A two-dimensional donor in a three-quarter disc: hypervirial bounds

In effective atomic units, H = −½∇² − 1/r acts in the 2D continuum region r < 2, 0 < φ < 3π/2, with ψ = 0 at r = 2 and ψ = 0 on the flat part of the boundary. The wave function is regular at r = 0. Use moments of the density to locate E, the second level with the angular factor sin(2φ/3), and its force on the wall at r = R = 2, meaning −∂E/∂R at fixed potential. Levels are counted within that sector.

Bounds, including intermediate ones, are rounded outwards (lower ones down, upper ones up). Gaps come from the printed numbers.

With r = 2x and e = 8E, u = √r × (radial function) obeys −u″ + Qu = eu, where Q = (7/36)/x² − 4/x. Let ∫u² dx = 1 and w = u′(1)². For g(0) = 0, the commutator with g∂ + ∂g gives ⟨Dg⟩ = g(1)w, where Dg = ½g‴ + 2(e − Q)g′ − Q′g. So
  g = x: w = 2e + 4⟨1/x⟩
  g = x²: w = 4e⟨x⟩ − (7/18)⟨1/x⟩ + 12
  g = x³: w = 6e⟨x²⟩ + 20/9 + 20⟨x⟩
  g = x⁴: w = 8e⟨x³⟩ + (65/6)⟨x⟩ + 28⟨x²⟩
  g = x⁵: w = 10e⟨x⁴⟩ + (256/9)⟨x²⟩ + 36⟨x³⟩
  g = x⁶: w = 12e⟨x⁵⟩ + (1045/18)⟨x³⟩ + 44⟨x⁴⟩
  g = x⁷: w = 14e⟨x⁶⟩ + (308/3)⟨x⁴⟩ + 52⟨x⁵⟩
If Dg > 0 inside and g(1) ≤ 0, the two sides have opposite signs, so no level has that e. Dg is linear in e, so checking two energies excludes all between. The windows below are placed knowing the levels, from local-energy bounds.

g = 3x − 97x² + 464x³ − 827x⁴ + 632x⁵ − 175x⁶ has g(1) = 0 and
  x·Dg = e(6x − 388x² + 2784x³ − 6616x⁴ + 6320x⁵ − 2100x⁶) + 895/18 − (1196/9)x + (1925/6)x² − (46612/9)x³ + (226661/18)x⁴ − 7700x⁵.
At e = 9 that is 895/18 − (710/9)x − (19027/6)x² + (178892/9)x³ − (845131/18)x⁴ + 49180x⁵ − 18900x⁶, which stays above 2.1 on 0 < x < 1, coming closest near x = 0.27.
At e = 15 that is 895/18 − (386/9)x − (32995/6)x² + (329228/9)x³ − (1559659/18)x⁴ + 87100x⁵ − 31500x⁶, which stays above 0.86 on 0 < x < 1, coming closest near x = 0.71.
This excludes 9 ≤ e ≤ 15.

g = x + x² − 86x³ + 365x⁴ − 598x⁵ + 433x⁶ − 116x⁷ has g(1) = 0 and
  x·Dg = e(2x + 4x² − 516x³ + 2920x⁴ − 5980x⁵ + 5196x⁶ − 1624x⁷) + 65/18 − (1612/9)x + (13405/6)x² − (61108/9)x³ + (64981/18)x⁴ + (21428/3)x⁵ − 6032x⁶.
At e = 18 that is 65/18 − (1288/9)x + (13837/6)x² − (144700/9)x³ + (1011061/18)x⁴ − (301492/3)x⁵ + 87496x⁶ − 29232x⁷, which stays above 0.5 on 0 < x < 1, coming closest near x = 0.06.
At e = 20 that is 65/18 − (1252/9)x + (13885/6)x² − (153988/9)x³ + (1116181/18)x⁴ − (337372/3)x⁵ + 97888x⁶ − 32480x⁷, which stays above 0.39 on 0 < x < 1, coming closest near x = 0.23.
This excludes 18 ≤ e ≤ 20.

Local-energy bounds show that the second level is the only one between e = 20 and 55, with the next Δ ≈ 49.6 higher. For each degree of g, linear programs extend chains of excluded windows inwards from those two values until the steps become small, each aimed part of the way to the known level and checked exactly. On what is left, any g with g(1) = 1 puts w between the extremes of Dg.
degree | new windows | e ≥ | e ≤ | gap/Δ | w ≥ | w ≤ | seconds
4 | 0 | 20 | 55 | 0.71 | – | – | 0.05
6 | 0 | 20 | 55 | 0.71 | – | – | 0.07
8 | 5 | 26 | 55 | 0.58 | – | – | 0.2
10 | 16 | 29.5 | 35.0 | 0.11 | 71 | 83 | 0.5
12 | 13 | 30.60 | 30.89 | 0.0058 | 73.45 | 74.09 | 0.5
14 | 12 | 30.655 | 30.685 | 6.0e-4 | 73.570 | 73.639 | 0.6
16 | 15 | 30.6674 | 30.6687 | 2.6e-5 | 73.5984 | 73.6012 | 1
The best of these give 3.83342 ≤ E ≤ 3.83359, and the force w/(2R³) = w/16 lies between 4.59990 and 4.60008.

The eigenfunction has e ≈ 30.67, ⟨1/x⟩ ≈ 3.066, ⟨x⟩ ≈ 0.5119 and ⟨x²⟩ ≈ 0.3323 (uncertified), so the first relation reads w ≈ 61.34 + 12.26 ≈ 73.6.